Certified correlations of the spin-½ XXZ comb

Each cell n ∈ ℤ has spins aₙ and bₙ of length ½ (ħ = 1), and

H = Σₙ [aˣₙaˣₙ₊₁ + aʸₙaʸₙ₊₁ + 0.25 aᶻₙaᶻₙ₊₁ + 0.5 (aˣₙbˣₙ + aʸₙbʸₙ) + 0.125 aᶻₙbᶻₙ].

Bound the mean of O = aˣₙaˣₙ₊₁ + aʸₙaʸₙ₊₁, averaged over n, in every ground state, and then other correlations.

Bounds are rounded outwards (lower ones down, upper ones up). Widths come from the printed bounds.

The spectrum of O runs from −0.5 to 0.5. A matrix-product state of bond dimension χ = 48 has energy at most U = −0.4671 per cell. A ground state of H is a trial state for H + tΣₙO, so if that operator's energy is at least L(t), then t⟨O⟩ ≥ L(t) − U.

For t = 2, that operator is the sum of the translates of

K = 1.7 (aˣ₁aˣ₂ + aʸ₁aʸ₂) + 1.3 (aˣ₂aˣ₃ + aʸ₂aʸ₃) − 0.1 aᶻ₁aᶻ₂ + 0.35 aᶻ₂aᶻ₃ + 0.3 (aˣ₁bˣ₁ + aʸ₁bʸ₁) + 0.2 (aˣ₂bˣ₂ + aʸ₂bʸ₂) − 0.3 aᶻ₁bᶻ₁ + 0.425 aᶻ₂bᶻ₂.

The sectors of K begin at −1.1984 for total Sᶻ = ±½, −1.153 for ±3/2 and 0.09375 for ±5/2. So ⟨O⟩ ≥ (−1.199 + 0.4671)/2 ≥ −0.366.

For t = −1, take

K = 0.25 aᶻ₁aᶻ₂ + 0.5 (aˣ₁bˣ₁ + aʸ₁bʸ₁) + 0.125 aᶻ₁bᶻ₁.

The sectors of K begin at −(1 + 2√17)/32 ≈ −0.289 for total Sᶻ = ±½ and 0.09375 for ±3/2. So ⟨O⟩ ≤ (−0.289 + 0.4671)/(−1) ≤ −0.178.

Averaged over translations, any state's density matrix on the consecutive sites a₁, b₁, a₂, b₂, a₃, b₃, a₄, b₄ (written a₁…b₄) has equal marginals on its first and last six spins. Minimizing the energy over all such matrices, at round values of t picked with hindsight from the optimization below, gives:

t | L(t) | ⟨O⟩
−1 | −0.286 | ≤ −0.181
−0.5 | −0.347 | ≤ −0.240
−0.2 | −0.4248 | ≤ −0.211
0.5 | −0.641 | ≥ −0.348
1 | −0.804 | ≥ −0.337
2 | −1.141 | ≥ −0.337

With t optimized for each side, and shown rounded, the interval closes as follows. Each row rests on separate certificates, which are not printed. At infinite t, H drops out, which leaves a bound on O alone, such as an end of its spectrum. Widths are fractions of the operator's spectral range.

best cluster tried of each length, by L(0) | L(0) | best t (lower, upper) | ⟨O⟩ | width | time
a₁b₁a₂ | −0.617 | ∞, −0.823 | −0.5 to −0.194 | 31% | 0.05 s
a₁…b₂ | −0.617 | ∞, −0.823 | −0.5 to −0.194 | 31% | 0.07 s
a₁…a₃ | −0.499 | 4.2, −0.573 | −0.346 to −0.227 | 12% | 0.1 s
b₁…a₄ | −0.496 | 2.4, −0.55 | −0.341 to −0.230 | 11% | 0.1 s
a₁…a₄ | −0.484 | 1.35, −0.45 | −0.336 to −0.242 | 9.4% | 0.2 s
a₁…b₄ | −0.484 | 1.37, −0.45 | −0.336 to −0.242 | 9.4% | 0.6 s

Without any U, a₁…b₄ allows −0.354 to 0.354; with U = −0.37499 (χ = 1), −0.354 to −0.099; with U = −0.4609 (χ = 2), −0.340 to −0.229.

The same method bounds other means. The last two columns, from the density matrix that gives L(0) and from the trial state, are uncertified.

operator | spectral range | proved on a₁…b₄ | width | at L(0) | trial state
aˣₙaˣₙ₊₁ + aʸₙaʸₙ₊₁ | 1 | −0.336 to −0.242 | 9.4% | −0.302 | −0.285
aᶻₙaᶻₙ₊₁ | 0.5 | −0.131 to −0.039 | 18% | −0.085 | −0.078
aˣₙbˣₙ + aʸₙbʸₙ | 1 | −0.384 to −0.198 | 19% | −0.301 | −0.306
aᶻₙbᶻₙ | 0.5 | −0.150 to −0.012 | 28% | −0.081 | −0.080
bᶻₙaᶻₙ₊₁ | 0.5 | −0.052 to 0.062 | 23% | 0.002 | 0.002
bˣₙaˣₙ₊₁ + bʸₙaʸₙ₊₁ | 1 | 0.151 to 0.292 | 14% | 0.230 | 0.224
bᶻₙbᶻₙ₊₁ | 0.5 | −0.163 to 0.042 | 41% | −0.065 | −0.032
bˣₙbˣₙ₊₁ + bʸₙbʸₙ₊₁ | 1 | −0.336 to −0.139 | 20% | −0.297 | −0.260
bᶻₙaᶻₙ₊₂ | 0.5 | −0.074 to 0.046 | 24% | −0.013 | −0.007

The signs of ⟨bᶻₙaᶻₙ₊₁⟩, ⟨bᶻₙbᶻₙ₊₁⟩ and ⟨bᶻₙaᶻₙ₊₂⟩ stay open.